Moment hierarchy for the transverse-field Ising ferromagnet on a three-coordinated hexagonal net, J = (−0.4, −1, −1), h = 2

Spins 1/2 with Pauli matrices X, Y, Z sit on an infinite three-coordinated hexagonal net. Its 3D cell has twelve sites (A1 to A12), and A11(0,1,0) is A11 shifted by (0,1,0) cells. Each cell's 18 bonds form three symmetry classes:
class 1, J₁ = −0.4: A1–A8, A2–A3, A4–A7, A5–A12, A6–A9, A10–A11(0,1,0) (making dimers)
class 2, J₂ = −1: A1–A2, A3–A8(−1,0,0), A4–A5, A6–A10, A7–A12(1,1,0), A9–A11 (making dimers)
class 3, J₃ = −1: A1–A11(−1,−1,−1), A2–A7(0,−2,0), A3–A4, A5–A6, A8–A10(1,0,−1), A9–A12(2,0,0) (making dimers)
H = Σ J ZᵢZⱼ − h Σ Xᵢ counts each bond once, with h = 2. Bound the ground-state energy per site, e.

Bounds and proved ranges are rounded outwards (lower ends down, upper ends up). Gaps and percentages come from the printed numbers.

Let z₁, z₂, z₃ be the means of ⟨ZZ⟩ over each class and x that of ⟨X⟩ over the sites. Then e = −0.2 z₁ − 0.5 z₂ − 0.5 z₃ − 2x. Squares give a first bound. Products are symmetrized, so that anticommuting strings cancel, and a string outside H is bounded by ±1.
Call A1 site 0 and A8, A2, A11(−1,−1,−1) sites 1 to 3, with T₁ = Z₀Z₁, T₂ = Z₀Z₂, T₃ = Z₀Z₃ and T₄ = X₀. For V = −1.17 + 0.1 T₁ + 0.25 T₂ + 0.25 T₃ + T₄,
  0 ≤ V² = 1.3689 − 0.234 T₁ − 0.585 T₂ − 0.585 T₃ − 2.34 T₄ + 0.01 T₁² + 0.05 T₁T₂ + 0.05 T₁T₃ + 0.2 T₁T₄ + 0.0625 T₂² + 0.125 T₂T₃ + 0.5 T₂T₄ + 0.0625 T₃² + 0.5 T₃T₄ + T₄².
On average T₁ = z₁, T₂ = z₂, T₃ = z₃, T₄ = x, T₁² = 1, T₁T₂ ≤ 1, T₁T₃ ≤ 1, T₁T₄ = 0, T₂² = 1, T₂T₃ ≤ 1, T₂T₄ = 0, T₃² = 1, T₃T₄ = 0 and T₄² = 1, so −0.234 z₁ − 0.585 z₂ − 0.585 z₃ − 2.34 x ≥ −2.7289.
Multiplying by 0.8547 gives e ≥ −2.3324 + R, with the remainder R = −0.0000002 z₁ − 0.0000005 z₂ − 0.0000005 z₃ − 0.000002 x. Since z₁ ≤ 1, z₂ ≤ 1, z₃ ≤ 1 and x ≤ 1, R ≥ −0.00001. So e ≥ −2.3325.

Any state bounds e from above. These repeat a unit along the given cell vectors, perhaps with commuting or disjoint gates on top, so that interval arithmetic can evaluate them on the infinite lattice.
optimized unit | repeated by | e ≤
twelve unentangled spins | (1,0,0) (0,1,0) (0,0,1) | −2.0333
twelve spins with 18 commuting gates exp(−iθSᶻSᶻ), one a bond, in local axes | (1,0,0) (0,1,0) (0,0,1) | −2.1264
two 12-site clusters | (1,0,0) (0,1,0) (0,0,2) | −2.1161
one 12-site cluster joined by three 4-site gates | (1,0,0) (0,1,0) (0,0,1) | −2.1305

The matrix ⟨P†Q⟩ over any list of operators is positive semidefinite in every state. A ground state averaged over symmetries keeps its energy, so entries can be equated under translations and 12 point operations, and many vanish or coincide by spin symmetries and time reversal. Optimizing over the remaining entries, or moments, is a semidefinite program, whose dual certificate is verified in interval arithmetic. The list is centred on A1, with 1 included, and reach is the sum of an operator's sites' distances from the centre, in bonds. For example, with A1, A8, A2, A11(−1,−1,−1) as sites 0 to 3, the matrix's real part includes
P \ Q | Z₀ | Z₁ | Z₂ | Z₃ | iY₀
Z₀ | 1 | z₁ | z₂ | z₃ | x
Z₁ | z₁ | 1 | ⟨Z₁Z₂⟩ | ⟨Z₁Z₃⟩ | 0
Z₂ | z₂ | ⟨Z₁Z₂⟩ | 1 | ⟨Z₂Z₃⟩ | 0
Z₃ | z₃ | ⟨Z₁Z₃⟩ | ⟨Z₂Z₃⟩ | 1 | 0
iY₀ | x | 0 | 0 | 0 | 1

rung | operators added (how many) | moments | e ≥ | relative gap to −2.1305 | uncertified z₁, z₂, z₃, x | seconds
1 | X, Y, Z to reach 1 (12); H's own bond strings to reach 1 (3) | 25 | −2.1980 | 3.2% | 0.34, 0.41, 0.41, 0.86 | <0.1
2 | X, Y, Z to reach 2 (30); H's own bond strings to reach 5 (21) | 271 | −2.1576 | 1.3% | 0.22, 0.35, 0.35, 0.88 | <0.1
3 | other Pauli strings on bonds to reach 1 (24) | 430 | −2.1498 | 0.91% | 0.19, 0.31, 0.31, 0.90 | 0.1
4 | products of spins two steps apart to reach 2 (81) | 1100 | −2.1475 | 0.80% | 0.18, 0.30, 0.30, 0.90 | 0.7
5 | three-spin products to reach 2 (81) | 1382 | −2.1471 | 0.78% | 0.18, 0.30, 0.30, 0.91 | 1
6 | X, Y, Z to reach 3 (66); other Pauli strings on bonds to reach 3 (72) | 3959 | −2.1410 | 0.49% | 0.14, 0.28, 0.28, 0.92 | 19
Three-spin products live on connected triples.

Starting from rung 5's −2.1471, each group of operators is either dropped or extended by one shell, and the extensions' gains were used to choose rung 6:
operators | e ≥ if dropped | next reach (how many) | moments | e ≥ if extended
X, Y, Z | −2.1479 | 3 (66) | 2951 | −2.1412
H's own bond strings | −2.1480 | 7 (45) | 2705 | −2.1470
other Pauli strings on bonds | −2.1474 | 3 (72) | 2678 | −2.1465
products of spins two steps apart | −2.1484 | not run | – | –
three-spin products | −2.1475 | not run | – | –
Dropping products of spins two steps apart costs most, 0.0013 or 7.8% of that rung's gap. Of the extensions that were run, that of X, Y, Z gains most, 0.0059 or 36% of that rung's gap. Adding other Pauli strings on bonds gained 0.0078 at first, but only 0.0003 of that is lost by dropping them now.

Rung 6 raises the −2.3325 worked out above to −2.1410, with a separate certificate that isn't printed. So −2.1410 ≤ e ≤ −2.1305, which is 0.0972 to 0.1077 below the unentangled state's −2.0333. Quantum Monte Carlo on 1728 sites at temperature 1/10 gives an uncertified −2.1391 ± 0.0005. Minimizing and maximizing a mean under rung 5 and e ≤ −2.1305 bounds it too.
symmetry-averaged mean | rung 6, uncertified | best trial state | proved range
z₁ | 0.139 | 0.035 | 0.009 to 0.350
z₂ | 0.278 | 0.258 | 0.158 to 0.444
z₃ | 0.278 | 0.259 | not run
x | 0.917 | 0.933 | 0.821 to 0.961
ZZ on A1–A3 (2 steps) | 0.077 | not run | −0.067 to 0.315
ZZ on A1–A7(0,−2,0) (2 steps) | 0.130 | not run | 0.013 to 0.342
ZZ on A1–A8(−1,0,0) (3 steps) | 0.059 | not run | −0.191 to 0.350
ZZ on A1–A2(1,0,0) (3 steps) | 0.055 | not run | not run
ZZ on A1–A10(0,0,−1) (4 steps) | 0.062 | not run | not run

At other values of h, rung 5 and a state with commuting gates, its repeating unit and angles chosen afresh for each row, give these bounds, beside the rung's uncertified means:
h | e ≥ | e ≤ | relative gap | z₁ | z₂ | z₃ | x | ZZ on A1–A3
0.5 | −1.2527 | −1.2524 | 0.024% | 0.95 | 0.96 | 0.96 | 0.21 | 0.95
1 | −1.4192 | −1.4139 | 0.37% | 0.78 | 0.80 | 0.80 | 0.46 | 0.78
1.5 | −1.7246 | −1.6979 | 1.6% | 0.41 | 0.51 | 0.51 | 0.75 | 0.39
2.5 | −2.6126 | −2.6034 | 0.35% | 0.11 | 0.22 | 0.22 | 0.95 | 0.06
3 | −3.0922 | −3.0872 | 0.16% | 0.08 | 0.17 | 0.17 | 0.97 | 0.03
4 | −4.0683 | −4.0663 | 0.049% | 0.05 | 0.13 | 0.13 | 0.98 | 0.01